Order of two Bloch levels at N in a body-centred cubic lattice with space group I432

A particle in the infinite continuum has H = −∇² + V, with

V = 3 C₁
C₁ = sin 3x sin 2y sin z − sin 3x sin y sin 2z + cyclic

Lengths are in units of a/2π and energies of (2πħ/a)²/2m, for a cube of side a. Reciprocal vectors G = (h, j, l) have integer entries with h + j + l even, and |G|² = h² + j² + l².

At Bloch vector k = (1/2, 1/2, 0), sector A is odd under (x, y, z) → (−x, −y, z) and (−y, −x, −z). Sector B is even under (−x, −y, z) and (−y, −x, −z). Bound their lowest levels, E_A and E_B, and Δ = E_B − E_A. “+ cyclic” adds the two images, under x → y → z → x, of all the terms before it in its sum.

Bounds and percentage ranges are rounded outwards (lower limits down, upper ones up), and each term in a sum's upper bound is rounded up. Percentages, and bounds on Δ for this V, come from the printed numbers.

Term by term V ≥ −(3×6) = −18, and subdividing the cell proves V ≥ v = −8.93.

Sector A has symmetrized waves of kinetic energy 0.5, 1.5, 2.5, …, of which 13 are needed.

function | kinetic energy t | mean square
f₁ = sin(x/2 + y/2) | 0.5 | 1/2
f₂ = sin(5x/2 + 3y/2) sin z − sin(3x/2 + 5y/2) sin z | 9.5 | 1/2
f₃ = sin(5x/2 + y/2) sin 2z − sin(x/2 + 5y/2) sin 2z | 10.5 | 1/2
f₄ = sin(3x/2 + y/2) sin 3z − sin(x/2 + 3y/2) sin 3z | 11.5 | 1/2
f₅ = sin(5x/2 − 3y/2) sin 2z + sin(3x/2 − 5y/2) sin 2z | 12.5 | 1/2
f₆ = sin(5x/2 − 5y/2) sin z | 13.5 | 1/4
f₇ = sin(3x/2 − 3y/2) sin 3z | 13.5 | 1/4
f₈ = sin(7x/2 − 3y/2) sin z + sin(3x/2 − 7y/2) sin z | 15.5 | 1/2
f₉ = sin(5x/2 − y/2) sin 3z + sin(x/2 − 5y/2) sin 3z | 15.5 | 1/2
f₁₀ = sin(7x/2 − y/2) sin 2z + sin(x/2 − 7y/2) sin 2z | 16.5 | 1/2
f₁₁ = sin(5x/2 + 3y/2) sin 3z − sin(3x/2 + 5y/2) sin 3z | 17.5 | 1/2
f₁₂ = sin(7x/2 + 3y/2) sin 2z − sin(3x/2 + 7y/2) sin 2z | 18.5 | 1/2
f₁₃ = sin(7x/2 + 5y/2) sin z − sin(5x/2 + 7y/2) sin z | 19.5 | 1/2

C₁f₁ = (1/4) f₂ − (1/4) f₃ + (1/4) f₄ + (1/4) f₅ − (1/2) f₆ − (1/2) f₇ + (1/4) f₈ + (1/4) f₉ − (1/4) f₁₀ − (1/4) f₁₁ + (1/4) f₁₂ − (1/4) f₁₃
Vf₁ = 0.75 f₂ − 0.75 f₃ + 0.75 f₄ + 0.75 f₅ − 1.5 f₆ − 1.5 f₇ + 0.75 f₈ + 0.75 f₉ − 0.75 f₁₀ − 0.75 f₁₁ + 0.75 f₁₂ − 0.75 f₁₃

So f₁ has energy θ = 0.5, and squared couplings (after normalization) w₂ = 0.75² = 0.5625, w₃ = 0.75² = 0.5625, w₄ = 0.75² = 0.5625, w₅ = 0.75² = 0.5625, w₆ = 1.5²/2 = 1.125, w₇ = 1.5²/2 = 1.125, w₈ = 0.75² = 0.5625, w₉ = 0.75² = 0.5625, w₁₀ = 0.75² = 0.5625, w₁₁ = 0.75² = 0.5625, w₁₂ = 0.75² = 0.5625 and w₁₃ = 0.75² = 0.5625. W = V − v is nonnegative with mean 8.93 in f₁, so Cauchy–Schwarz gives W ≥ |Wf₁⟩⟨Wf₁|/⟨f₁, Wf₁⟩ (Aronszajn). This rank-one term lifts the lowest level of −∇² + v from −8.43 to at least E, for any E between that and the next level, −7.43, at which Σ w/(t + v − E) ≤ 8.93²/(E + 8.43) − 8.93. At E = −7.44 the left side is 0.5625/8.01 + 0.5625/9.01 + 0.5625/10.01 + 0.5625/11.01 + 2.25/12.01 + 1.125/14.01 + 0.5625/15.01 + 0.5625/16.01 + 0.5625/17.01 + 0.5625/18.01 ≤ 0.071 + 0.063 + 0.057 + 0.052 + 0.188 + 0.081 + 0.038 + 0.036 + 0.034 + 0.032 = 0.652 and the right is at least 71.62, so E_A ≥ −7.44. V averages 0 in f₆, so f₁ + u f₆ has energy (0.5 − 1.5 u + 6.75 u²)/(1 + 0.5 u²), and u = 0.11 gives E_A ≤ 0.42.

Sector B starts at t = 0.5, 1.5, 2.5, …, of which eleven are needed.

function | t | mean square
g₁ = cos(x/2 + y/2) | 0.5 | 1/2
g₂ = cos(5x/2 + 3y/2) sin z − cos(3x/2 + 5y/2) sin z | 9.5 | 1/2
g₃ = cos(5x/2 + y/2) sin 2z − cos(x/2 + 5y/2) sin 2z | 10.5 | 1/2
g₄ = cos(3x/2 + y/2) sin 3z − cos(x/2 + 3y/2) sin 3z | 11.5 | 1/2
g₅ = cos(5x/2 − 3y/2) sin 2z − cos(3x/2 − 5y/2) sin 2z | 12.5 | 1/2
g₆ = cos(7x/2 − 3y/2) sin z − cos(3x/2 − 7y/2) sin z | 15.5 | 1/2
g₇ = cos(5x/2 − y/2) sin 3z − cos(x/2 − 5y/2) sin 3z | 15.5 | 1/2
g₈ = cos(7x/2 − y/2) sin 2z − cos(x/2 − 7y/2) sin 2z | 16.5 | 1/2
g₉ = cos(5x/2 + 3y/2) sin 3z − cos(3x/2 + 5y/2) sin 3z | 17.5 | 1/2
g₁₀ = cos(7x/2 + 3y/2) sin 2z − cos(3x/2 + 7y/2) sin 2z | 18.5 | 1/2
g₁₁ = cos(7x/2 + 5y/2) sin z − cos(5x/2 + 7y/2) sin z | 19.5 | 1/2

C₁g₁ = −(1/4) g₂ + (1/4) g₃ − (1/4) g₄ − (1/4) g₅ + (1/4) g₆ + (1/4) g₇ − (1/4) g₈ − (1/4) g₉ + (1/4) g₁₀ − (1/4) g₁₁
Vg₁ = −0.75 g₂ + 0.75 g₃ − 0.75 g₄ − 0.75 g₅ + 0.75 g₆ + 0.75 g₇ − 0.75 g₈ − 0.75 g₉ + 0.75 g₁₀ − 0.75 g₁₁

Here θ = 0.5, and w₂ = 0.75² = 0.5625, w₃ = 0.75² = 0.5625, w₄ = 0.75² = 0.5625, w₅ = 0.75² = 0.5625, w₆ = 0.75² = 0.5625, w₇ = 0.75² = 0.5625, w₈ = 0.75² = 0.5625, w₉ = 0.75² = 0.5625, w₁₀ = 0.75² = 0.5625 and w₁₁ = 0.75² = 0.5625. Now W has mean 8.93, and E = −7.44 lies between −8.43 and −7.43. The sum is 0.5625/8.01 + 0.5625/9.01 + 0.5625/10.01 + 0.5625/11.01 + 1.125/14.01 + 0.5625/15.01 + 0.5625/16.01 + 0.5625/17.01 + 0.5625/18.01 ≤ 0.071 + 0.063 + 0.057 + 0.052 + 0.081 + 0.038 + 0.036 + 0.034 + 0.032 = 0.464, against 8.93²/0.99 − 8.93 ≥ 71.62, so E_B ≥ −7.44. V averages 0 in g₂, so g₁ + u g₂ has energy (0.5 − 1.5 u + 9.5 u²)/(1 + u²), and u = 0.083 gives E_B ≤ 0.44.

So far −7.86 ≤ Δ ≤ 7.88, which leaves the order open. Now let P project on a sector's n functions of least kinetic energy, listed above or not. Ritz's upper bound ignores the rest. Schur's lower bound keeps the couplings to them, but lowers V to −8.93 among them. Aronszajn's lowers W = V + 8.93 ≥ 0 to WP(PWP)⁻¹PW, and also bounds the second level, which Temple's inequality needs.

sector | n | Ritz (upper) | Schur | Aronszajn | Temple | (upper − best lower)/splitting | time
A | 1 | 0.50 | −7.44 | −7.44 | no bound | 7121% | 4 ms
A | 3 | 0.50 | −5.44 | −5.44 | no bound | 5327% | 4 ms
A | 7 | 0.50 | −3.68 | −3.49 | no bound | 3578% | 6 ms
A | 18 | 0.44 | −1.10 | −0.81 | no bound | 1121% | 9 ms
A | 41 | −0.06 | −0.23 | −0.22 | −3.55 | 143% | 16 ms
A | 92 | −0.147 | −0.161 | −0.160 | −0.697 | 12% | 41 ms
A | 206 | −0.15678 | −0.15776 | −0.15774 | −0.21998 | 0.86% | 0.2 s
B | 1 | 0.50 | −7.44 | −7.44 | no bound | 7121% | 3 ms
B | 3 | 0.50 | −5.44 | −5.44 | no bound | 5327% | 4 ms
B | 7 | 0.50 | −3.49 | −3.45 | no bound | 3543% | 6 ms
B | 18 | 0.44 | −0.96 | −0.69 | −62.51 | 1013% | 9 ms
B | 41 | 0.06 | −0.12 | −0.11 | −2.29 | 152% | 24 ms
B | 92 | −0.035 | −0.049 | −0.049 | −0.430 | 13% | 44 ms
B | 206 | −0.04530 | −0.04624 | −0.04622 | −0.08999 | 0.83% | 0.2 s

Hence 0.11056 ≤ Δ ≤ 0.11244, and A is lower. The table's percentages take the splitting as 0.1115. Among all the levels at this k (uncertified), E_A is band 1 and E_B is band 2.

First-order perturbation theory gives Δ = 0, missing the splitting. Second order gives 0.5 − 0.5625/9 − 0.5625/10 − 0.5625/11 − 0.5625/12 − 2.25/13 − 1.125/15 − 0.5625/16 − 0.5625/17 − 0.5625/18 − 0.5625/19 ≈ −0.094 for A, which is provably too high, by 56% to 58% of |Δ|. For B it gives 0.5 − 0.5625/9 − 0.5625/10 − 0.5625/11 − 0.5625/12 − 1.125/15 − 0.5625/16 − 0.5625/17 − 0.5625/18 − 0.5625/19 ≈ 0.079, which is provably too high, by 110% to 114% of |Δ|.

With λV in place of V, the two unrounded second-order sums predict Δ ≈ 0.1731 λ².

λ | predicted | certified Δ
−1 | 0.173 | [0.110, 0.113]
0.25 | 0.0108 | [0.0105, 0.0106]
0.5 | 0.0433 | [0.0394, 0.0396]
1 | 0.173 | [0.110, 0.113]
2 | 0.692 | [0.073, 0.129]
4 | 2.77 | [−0.48, 0.53]